Frustrating spins 3/2 and 5/2 on a tetrahedron

Sites 1, 2, 3 have spin s = 3/2; site 4 has spin s = 5/2. H = Σ J Sᵢ·Sⱼ over 6 bonds:
J = 2 on 1–3, 2–3
J = 1 on 3–4
J = x on 1–2, 1–4, 2–4
As x rises from 0, bound the first point x* at which the ground state's total spin changes.

Bounds are rounded outwards (lower ones down, upper ones up), and the intercepts and slopes of the states' lines are rounded up. Percentages come from the printed bounds.

Write H = A + xB. For x ≤ 0, Lieb–Mattis applies to the sublattices {1,2,4} and {3}, of spins 2×3/2 + 5/2 = 11/2 and 3/2, so S = 4. Let E be the lowest energy with S = 4, and F that of the other 7 sectors. Certified diagonalization (<0.1 s) gives, at x = 0:
S | multiplets | energy ≥ | slope ⟨B⟩ ≤
0 | 3 | −7.251 | −6.249
1 | 9 | −9.799 | −4.440
2 | 12 | −11.523 | −0.723
3 | 12 | −13.366 | 3.950
4 | 10 | −15.284 | 9.606
5 | 6 | −7.681 | 9.534
6 | 3 | 1.640 | 9.577
7 | 1 | 12.749 | 9.751

Split B into solvable pieces, with S(…) summing spins:
  0.5 S(1,2,4)² ≥ 0.5×(1/2)×(3/2) = 0.375
Subtract the squares' s(s+1) terms, 1×3.75 + 0.5×8.75 = 8.125. So B ≥ 0.375 − 8.125 = −7.75. By Weyl, F ≥ −13.366 − 7.75x while E's state at x = 0 gives E ≤ −15.283 + 9.606x, so x* ≥ 1.917/17.356 ≥ 0.110.

E and F are concave, so they lie above their chords and below their states' lines ⟨A⟩ + x⟨B⟩. The spin holds while one of E's lines is under F's chords, and has changed once one of F's lines is under E's chords. A coarse scan first finds the spin changed at x = 0.5, so start there.
x = 0.5: E ≥ −10.519 with line −15.225 + 9.415x, and F ≥ −12.174 (S = 1) with line −9.601 − 5.144x.
  −15.283 + 9.606x minus F's chord is −1.917 at 0 and 1.694 at 0.5, so x* ≥ 0.5×1.917/3.611 ≥ 0.265.
  S = 3's line from x = 0, −13.365 + 3.95x, minus E's chord is 1.919 at 0 and −0.871 at 0.5, so x* ≤ 0.5×1.919/2.79 ≤ 0.344.
x = 0.3: E ≥ −12.414 with line −15.269 + 9.521x, and F ≥ −12.205 (S = 3) with line −13.337 + 3.778x.
  [0, 0.3] is safe: at worst, at 0.3, −12.412 < −12.205.
  −15.269 + 9.521x minus F's chord is −0.2077 at 0.3 and 1.6655 at 0.5, so x* ≥ 0.3 + 0.2×0.2077/1.8732 ≥ 0.322.
  −13.337 + 3.778x minus E's chord is 0.2104 at 0.3 and −0.929 at 0.5, so x* ≤ 0.3 + 0.2×0.2104/1.1394 ≤ 0.337.
x = 0.34: E ≥ −12.0328 with line −15.264 + 9.5039x, and F ≥ −12.0537 (S = 3) with line −13.3265 + 3.7438x.
  −15.264 + 9.5039x minus F's chord is −0.20783 at 0.3 and 0.021026 at 0.34, so x* ≥ 0.3 + 0.04×0.20783/0.228856 ≥ 0.3363.
  −13.3265 + 3.7438x minus E's chord is 0.21064 at 0.3 and −0.020808 at 0.34, so x* ≤ 0.3 + 0.04×0.21064/0.231448 ≤ 0.3365.

So 0.3363 ≤ x* ≤ 0.3365. The width is 0.059% of the lower end, and Weyl's bound reached 33% of that end. To first order in x, S = 3 would cross at (−13.366 + 15.284)/(9.606 − 3.95) ≈ 0.339. Classical spins start to cant near 0.353. Further diagonalization finds a ground state with S = 3 at x = 0.338; S = 1 at x = 0.5, 1, 1.5, 2, 3, 5 and 10.